Stacking of close-packed layers, with J₁, J₂, J₃, J₄, K and L

An infinite stack of close-packed layers has each layer in position A, B or C, unlike the one below. Let σᵢ = +1 if the step to layer i is A→B, B→C or C→A, and −1 otherwise. The energy is the sum over i of w = −J₁σᵢ₋₁σᵢ − J₂σᵢ₋₂σᵢ − J₃σᵢ₋₃σᵢ − J₄σᵢ₋₄σᵢ − Kσᵢ₋₅σᵢ₋₃σᵢ₋₂σᵢ − Lσᵢ₋₅σᵢ₋₄σᵢ₋₁σᵢ. Bound the least energy per layer, E₀, over all sequences, for (J₁, J₂, J₃, J₄, K, L) = (−4, 1, −5, 2, −6, −2), (−4, −9, −1, −6, −7, −2) and (−3, −3, −2, −1, −2, 1).

Call a layer h if its two neighbours have the same position, and c otherwise. Then σ changes sign exactly at the h layers, so the letters fix every term. A sequence is a walk v → v′ on 16 states, the last four symbols, and w(x) is the cost of appending x. For any function u, u(v′) − u(v) telescopes, so E₀ ≥ min [w + u(v′) − u(v)] over all steps. Any cycle's mean cost is an upper bound, and the best u reaches the minimum mean cycle.

For (−4, 1, −5, 2, −6, −2), no step is cheaper than appending h to chhh, so E₀ ≥ −4 − 1 − 5 − 2 − 6 − 2 = −20. Let fₖ(v) = min [w + fₖ₋₁(v′)], with f₀ = 0, be the least cost of k steps from v.

v | w(c) | w(h) | f₁ | f₂ | f₃ | f₄ | f₅ | f₆ | f₇
cccc | 14 | −14 | −14 | −16 | −24 | −36 | −42 | −62 | −66
ccch | −2 | 2 | −2 | −10 | −22 | −28 | −48 | −52 | −56
cchc | 8 | −8 | −8 | −14 | −26 | −46 | −50 | −54 | −58
cchh | 4 | −4 | −4 | −24 | −28 | −32 | −36 | −48 | −52
chcc | 6 | −6 | −6 | −12 | −16 | −36 | −40 | −46 | −50
chch | 6 | −6 | −6 | −18 | −38 | −42 | −46 | −50 | −54
chhc | −8 | 8 | −8 | −22 | −28 | −32 | −52 | −56 | −62
chhh | 20 | −20 | −20 | −24 | −28 | −32 | −36 | −40 | −60
hccc | −2 | 2 | −2 | −16 | −18 | −26 | −38 | −46 | −64
hcch | 6 | −6 | −6 | −10 | −30 | −34 | −40 | −44 | −54
hchc | −8 | 8 | −8 | −14 | −20 | −30 | −44 | −48 | −54
hchh | 12 | −12 | −12 | −32 | −36 | −40 | −44 | −48 | −52
hhcc | 14 | −14 | −14 | −20 | −24 | −44 | −48 | −54 | −58
hhch | −10 | 10 | −10 | −18 | −24 | −30 | −40 | −54 | −58
hhhc | 0 | 0 | 0 | −14 | −20 | −24 | −44 | −48 | −54
hhhh | 4 | −4 | −4 | −8 | −12 | −16 | −20 | −40 | −44

Cutting the walk into free pieces of k steps gives E₀ ≥ min fₖ/k = −20, −16, −38/3, −23/2, −52/5, −31/3, −66/7. Karp's algorithm finds the cycle (cchhhh) = 18R, which gives E₀ ≤ −20/3, leaving gaps of 65%, 45%, 29%, 23%, 18%, 18%, 13%. Gaps are relative to the full range of the energy per layer, from the minimum to the maximum mean cycle, 62/3. Take u = min [fₖ + (20/3)k] over k = 0 to 7. Then no excess Δ = w + u(v′) − u(v) + 20/3 is negative:

v | u | Δ(c) | Δ(h)
cccc | −22 | 62/3 | 0
ccch | −44/3 | 0 | 38/3
cchc | −58/3 | 74/3 | 0
cchh | −32/3 | 8/3 | 0
chcc | −28/3 | 14/3 | 0
chch | −18 | 20 | 0
chhc | −56/3 | 0 | 58/3
chhh | −40/3 | 88/3 | 0
hccc | −52/3 | 0 | 34/3
hcch | −10 | 10/3 | 0
hchc | −32/3 | 0 | 22/3
hchh | −56/3 | 56/3 | 0
hhcc | −52/3 | 62/3 | 0
hhch | −14 | 0 | 12
hhhc | −32/3 | 0 | 10/3
hhhh | 0 | 0 | 8/3

Δ vanishes along hhhh → hhhc → hhcc → hcch → cchh → chhh → hhhh, which repeats (cchhhh), the polytype 18R with layers ABCACACABCBCBCABAB, so E₀ = (J₁ − J₂ + J₃ − J₄ + K + L)/3 = −20/3. No other cycle ties. A cheapest fault, …(cchhhh) h (cchhhh)…, pays 8/3 on hhhh → hhhh. Now vary J₄ alone. As E₀ is concave, certificates at the crossings and limits (not shown) prove the whole table.

a ground state | E₀ | range
(ccch) = 8H | (3 + 2J₄)/2 | J₄ ≤ −63/4
(chhhh) = 15R | (3J₄ − 24)/5 | −63/4 ≤ J₄ ≤ −7
(cccchchhhhch) = 36R | (J₄ − 20)/3 | −7 ≤ J₄ ≤ 1
(cchhhh) = 18R | (−18 − J₄)/3 | 1 ≤ J₄ ≤ 3
(cchh) = 12R | −4 − J₄ | J₄ ≥ 3

For (−4, −9, −1, −6, −7, −2), no step is cheaper than appending h to cccc, so E₀ ≥ −4 − 9 − 1 − 6 − 7 − 2 = −29.

v | w(c) | w(h) | f₁ | f₂ | f₃ | f₄ | f₅ | f₆ | f₇ | f₈ | f₉ | f₁₀
cccc | 29 | −29 | −29 | −46 | −61 | −70 | −77 | −78 | −101 | −118 | −127 | −130
ccch | −17 | 17 | −17 | −32 | −41 | −48 | −49 | −72 | −89 | −98 | −101 | −104
cchc | 15 | −15 | −15 | −24 | −31 | −32 | −55 | −72 | −81 | −84 | −87 | −94
cchh | −3 | 3 | −3 | −16 | −25 | −38 | −47 | −50 | −55 | −68 | −79 | −90
chcc | 3 | −3 | −3 | −10 | −25 | −40 | −49 | −56 | −65 | −82 | −97 | −106
chch | 9 | −9 | −9 | −16 | −17 | −40 | −57 | −66 | −69 | −72 | −79 | −96
chhc | 13 | −13 | −13 | −22 | −25 | −28 | −35 | −52 | −65 | −76 | −85 | −90
chhh | −1 | 1 | −1 | −24 | −41 | −50 | −53 | −56 | −63 | −80 | −93 | −104
hccc | 11 | −11 | −11 | −28 | −43 | −52 | −59 | −66 | −83 | −100 | −109 | −116
hcch | −7 | 7 | −7 | −22 | −31 | −38 | −39 | −62 | −79 | −88 | −91 | −94
hchc | −3 | 3 | −3 | −6 | −13 | −28 | −43 | −54 | −63 | −68 | −85 | −100
hchh | 7 | −7 | −7 | −8 | −31 | −48 | −57 | −60 | −63 | −70 | −87 | −100
hhcc | 13 | −13 | −13 | −20 | −35 | −44 | −51 | −52 | −75 | −92 | −101 | −104
hhch | −9 | 9 | −9 | −12 | −15 | −22 | −39 | −52 | −63 | −72 | −77 | −94
hhhc | 23 | −23 | −23 | −32 | −35 | −38 | −45 | −62 | −75 | −86 | −95 | −100
hhhh | −19 | 19 | −19 | −42 | −51 | −54 | −57 | −64 | −81 | −94 | −105 | −114

So E₀ ≥ min fₖ/k = −29, −23, −61/3, −35/2, −77/5, −13, −101/7, −59/4, −127/9, −13. Karp's algorithm finds the cycle (ccchchhhhch) = 33R, which gives E₀ ≤ −109/11, leaving gaps of 49%, 34%, 27%, 20%, 14%, 7.9%, 12%, 12%, 11%, 7.9%. Gaps are relative to the full range, 428/11. Take u = min [fₖ + (109/11)k] over k = 0 to 10. Then no excess Δ = w + u(v′) − u(v) + 109/11 is negative:

v | u | Δ(c) | Δ(h)
cccc | −426/11 | 428/11 | 0
ccch | −216/11 | 0 | 512/11
cchc | −138/11 | 326/11 | 0
cchh | 0 | 42/11 | 18/11
chcc | −86/11 | 0 | 56/11
chch | −82/11 | 280/11 | 0
chhc | −34/11 | 146/11 | 0
chhh | −124/11 | 78/11 | 0
hccc | −228/11 | 32/11 | 0
hcch | −106/11 | 0 | 292/11
hchc | −10/11 | 0 | 70/11
hchh | −92/11 | 244/11 | 0
hhcc | −140/11 | 164/11 | 0
hhch | 0 | 0 | 116/11
hhhc | −144/11 | 366/11 | 0
hhhh | −244/11 | 0 | 318/11

Δ vanishes along hhch → hchc → chcc → hccc → ccch → cchc → chch → hchh → chhh → hhhh → hhhc → hhch, which repeats (ccchchhhhch), the polytype 33R with layers ABCABACACACBCABCBABABACABCACBCBCB, so E₀ = (J₁ + J₂ + J₃ + 5J₄ + 9K + L)/11 = −109/11. No other cycle ties. A cheapest fault, …(ccchchhhhch) cccchchhhhch (ccchchhhhch)…, pays 32/11 on hccc → cccc. Now vary J₂ alone.

a ground state | E₀ | range
(ch) = 4H | 15 + J₂ | J₂ ≤ −69/2
(chchh) = 10H | (6 + 3J₂)/5 | −69/2 ≤ J₂ ≤ −32
(cchchhch) = 8H | (J₂ − 4)/2 | −32 ≤ J₂ ≤ −64/3
(cchchhhch) = 18H | (3J₂ − 50)/9 | −64/3 ≤ J₂ ≤ −46/3
(cchchhhhch) = 10H | (J₂ − 38)/5 | −46/3 ≤ J₂ ≤ −41/3
(ccchchhhhch) = 33R | (J₂ − 100)/11 | −41/3 ≤ J₂ ≤ −19/3
(cccchchhhhch) = 36R | −29/3 | −19/3 ≤ J₂ ≤ 1/3
(chhhh) = 15R | (−48 − J₂)/5 | 1/3 ≤ J₂ ≤ 49/2
(h) = 2H | 10 − J₂ | J₂ ≥ 49/2

For (−3, −3, −2, −1, −2, 1), no step is cheaper than appending h to cccc, so E₀ ≥ −3 − 3 − 2 − 1 − 2 + 1 = −10.

v | w(c) | w(h) | f₁ | f₂ | f₃ | f₄ | f₅ | f₆ | f₇ | f₈ | f₉
cccc | 10 | −10 | −10 | −16 | −20 | −20 | −26 | −28 | −32 | −36 | −38
ccch | −6 | 6 | −6 | −10 | −10 | −16 | −18 | −22 | −26 | −28 | −30
cchc | 4 | −4 | −4 | −4 | −10 | −12 | −16 | −20 | −22 | −24 | −26
cchh | 0 | 0 | 0 | −2 | −8 | −10 | −12 | −14 | −18 | −20 | −24
chcc | 4 | −4 | −4 | −4 | −10 | −14 | −14 | −20 | −22 | −26 | −30
chch | 0 | 0 | 0 | −6 | −8 | −12 | −16 | −18 | −20 | −22 | −26
chhc | 2 | −2 | −2 | −8 | −8 | −12 | −12 | −18 | −20 | −24 | −28
chhh | 2 | −2 | −2 | −6 | −10 | −12 | −14 | −16 | −20 | −24 | −26
hccc | 8 | −8 | −8 | −14 | −18 | −18 | −24 | −26 | −30 | −34 | −36
hcch | 0 | 0 | 0 | −4 | −4 | −10 | −12 | −16 | −20 | −22 | −24
hchc | 2 | −2 | −2 | −2 | −8 | −10 | −14 | −18 | −20 | −22 | −24
hchh | 6 | −6 | −6 | −8 | −12 | −16 | −18 | −20 | −22 | −26 | −30
hhcc | 10 | −10 | −10 | −10 | −14 | −14 | −20 | −22 | −26 | −30 | −32
hhch | −2 | 2 | −2 | −4 | −6 | −10 | −14 | −16 | −20 | −22 | −24
hhhc | 8 | −8 | −8 | −10 | −12 | −14 | −18 | −22 | −24 | −28 | −30
hhhh | 0 | 0 | 0 | −8 | −10 | −12 | −14 | −18 | −22 | −24 | −28

So E₀ ≥ min fₖ/k = −10, −8, −20/3, −5, −26/5, −14/3, −32/7, −9/2, −38/9. Karp's algorithm finds the cycle (chchhhh) = 14H, which gives E₀ ≤ −20/7, leaving gaps of 56%, 40%, 30%, 17%, 18%, 14%, 13%, 13%, 11%. Gaps are relative to the full range, 90/7. Take u = min [fₖ + (20/7)k] over k = 0 to 9. Then no excess Δ = w + u(v′) − u(v) + 20/7 is negative:

v | u | Δ(c) | Δ(h)
cccc | −92/7 | 90/7 | 0
ccch | −6 | 0 | 104/7
cchc | −20/7 | 38/7 | 0
cchh | 0 | 4/7 | 10/7
chcc | −30/7 | 0 | 22/7
chch | −12/7 | 26/7 | 0
chhc | −16/7 | 0 | 22/7
chhh | −10/7 | 8/7 | 0
hccc | −78/7 | 62/7 | 0
hcch | 0 | 0 | 20/7
hchc | −6/7 | 10/7 | 0
hchh | −32/7 | 78/7 | 0
hhcc | −50/7 | 62/7 | 0
hhch | 0 | 0 | 2/7
hhhc | −36/7 | 62/7 | 0
hhhh | −16/7 | 0 | 20/7

Δ vanishes along hhhh → hhhc → hhch → hchc → chch → hchh → chhh → hhhh, which repeats (chchhhh), the polytype 14H with layers ABCBABABACABAB, so E₀ = (3J₁ + J₂ − J₃ + J₄ + 5K + L)/7 = −20/7. No other cycle ties. A cheapest fault, …(chchhhh) chhhh (chchhhh)…, pays 2/7 on hhch → hchh. Now vary K alone.

a ground state | E₀ | range
(cchh) = 12R | K | K ≤ −6
(ccchchhhhch) = 33R | (9K − 12)/11 | −6 ≤ K ≤ −13/4
(chchhhh) = 14H | (5K − 10)/7 | −13/4 ≤ K ≤ −3/2
(chhh) = 8H | −5/2 | −3/2 ≤ K ≤ −1/2
(ch) = 4H | −3 − K | K ≥ −1/2